A dilute three-dimensional Bose gas with three repulsive steps

Spinless bosons fill space, with ħ = mass = 1 and a pair potential v(r) that is 100 up to r = 0.4, 36 up to r = 0.8, 0.25 up to r = 1 and 0 beyond. We bound the ground-state energy per particle, e, in the thermodynamic limit, at the densities n = 0.00005, n = 10⁻⁷, n = 2×10⁻¹¹ and n = 10⁻¹³.

Bounds on e are rounded outwards (lower ones down, upper ones up), and the gaps between them come from the printed numbers. Each k² is rounded down.

Solve ∇²f = vf outwards, with sinh(κr)/r and cosh(κr)/r, κ = √v: κ = 10 gives f′/f = 7.507 at r = 0.4, κ = 6 gives f′/f = 4.775 at r = 0.8 and κ = 0.5 gives f′/f = 1.760 at r = 1. Matching 1 − a/r gives the scattering length a = 1.760/2.76 = 0.6377. Energies marked * are in units of the dilute limit, 2πna. The mean field would give e* ≤ 11.840.

Dyson's lemma. If −∇²f + vf = k²f has f > 0 and f′ ≥ 0 up to R, then integrating along rays in the other particles' Voronoi cells gives H ≥ k²X/2, where X counts the particles with a neighbour within R. The others form a packing, so their share is at most √2/(nR³) (Hales), and e ≥ k²(1 − share)/2.

From above, take such an f with f′(b) just above 0, scaled to 1 from b on. Its product over pairs has e = (n/2)∫g(v − ½∇²ln f) (Jackson–Feenberg). The bracket is nonnegative, and as f ≤ 1 the pair distribution obeys g ≤ f²/(1 − h)², with h = n∫(1 − f²). So e ≤ e₂/(1 − h)², where e₂ = (n/2)∫(f′² + vf²).

Quantity | n = 0.00005 | n = 10⁻⁷ | n = 2×10⁻¹¹ | n = 10⁻¹³
na³ | 0.0000130 | 2.59×10⁻⁸ | 5.19×10⁻¹² | 2.59×10⁻¹⁴
R | 38 | 310 | 5500 | 32000
k² | 0.0000359 | 6.44×10⁻⁸ | 1.15×10⁻¹¹ | 5.83×10⁻¹⁴
packed share | 0.515 | 0.4747 | 0.425 | 0.432
e* ≥ | 0.0434 | 0.0422 | 0.0412 | 0.0413
b | 15 | 100 | 2000 | 10000
h | 0.01843 | 0.00161 | 0.000128 | 0.0000160
e₂* | 1.05334 | 1.0077 | 1.0004 | 1.0001
e* ≤ | 1.0933 | 1.0110 | 1.0007 | 1.0002

Cells (Lieb–Yngvason). In Neumann cells of side ℓ, keep a share η of the kinetic energy, with gap Δ = ηπ²/(2ℓ²), and turn the rest into UX, with U = (1 − η)k²/2. In the constant state |0⟩ of p particles, let q be the chance that a pair is within R, and q₀ ≤ 1 its value without walls. Then ⟨X⟩ ≥ x = p(q/q₀)(1 − (1 − q₀)^(p−1)), and counting pairs gives ⟨X²⟩/⟨X⟩ ≤ w = min(p, p(p − 1)q[2 + (p − 2)(4q₀ + (p − 3)q)]/x). Since X ≥ X|0⟩⟨0|X/⟨X⟩, the cell's energy Eₚ is at least the smaller root of E² − (Δ + Uw)E + ΔUx, and E₁ = 0. If Eₚ ≥ μp − c up to a p at which Eₚ ≥ μp, superadditivity extends that to all p, and e ≥ μ − c/(nℓ³). The tables show a few p, and their x, w and Eₚ* use unrounded inputs.

n = 0.00005: ℓ = 35, R = 15, k² = 0.000613 and η = 0.31 give Δ* = 6.23, U* = 1.06 and q = 0.1929. Take μ* = 0.3105.
p | 2 | 4 | 6
x | 0.3857 | 1.635 | 3.035
w | 2.000 | 4.000 | 6.000
Eₚ* | 0.3161 | 1.157 | 1.866
Eₚ* − μ*p | −0.3049 | −0.085 | 0.003
The worst of all p ≤ 6 is p = 1, so e* ≥ 0.3105 − 0.3105/2.14375, which certifies 0.165.

n = 10⁻⁷: ℓ = 340, R = 88, k² = 0.00000284 and η = 0.26 give Δ* = 27.7, U* = 2.62 and q = 0.05329. Take μ* = 0.6015.
p | 2 | 4 | 11 | 17
x | 0.1066 | 0.5941 | 4.274 | 8.740
w | 2.000 | 2.893 | 11.00 | 17.00
Eₚ* | 0.2367 | 1.269 | 6.162 | 10.23
Eₚ* − μ*p | −0.9663 | −1.137 | −0.4545 | 0.0045
The worst of all p ≤ 17 is p = 4, so e* ≥ 0.6015 − 1.137/3.9304, which certifies 0.312.

n = 2×10⁻¹¹: ℓ = 8800, R = 1100, k² = 1.43×10⁻⁹ and η = 0.15 give Δ* = 119, U* = 7.58 and q = 0.007079. Take μ* = 1.104.
p | 2 | 7 | 14 | 27 | 39
x | 0.01416 | 0.2913 | 1.227 | 4.493 | 9.048
w | 2.000 | 2.353 | 3.494 | 7.815 | 14.66
Eₚ* | 0.09533 | 1.950 | 8.060 | 26.78 | 43.88
Eₚ* − μ*p | −2.11267 | −5.778 | −7.396 | −3.028 | 0.824
The worst of all p ≤ 39 is p = 14, so e* ≥ 1.104 − 7.396/13.62944, which certifies 0.561.

n = 10⁻¹³: ℓ = 63000, R = 5800, k² = 9.8×10⁻¹² and η = 0.092 give Δ* = 285, U* = 11.1 and q = 0.002940. Take μ* = 1.370.
p | 2 | 12 | 25 | 52 | 79
x | 0.005881 | 0.3819 | 1.700 | 7.194 | 16.02
w | 2.000 | 2.435 | 3.933 | 10.69 | 22.87
Eₚ* | 0.06060 | 3.923 | 17.28 | 67.80 | 121.5
Eₚ* − μ*p | −2.6794 | −12.517 | −16.97 | −3.44 | 13.27
The worst of all p ≤ 79 is p = 25, so e* ≥ 1.370 − 16.97/25.0047, which certifies 0.691.

Result | n = 0.00005 | n = 10⁻⁷ | n = 2×10⁻¹¹ | n = 10⁻¹³
e* ≥, cells reoptimized for Temple's Ux(Δ − Uw)/(Δ − Ux) | 0.143 | 0.274 | 0.547 | 0.685
best gap/upper bound | 85% | 69% | 44% | 31%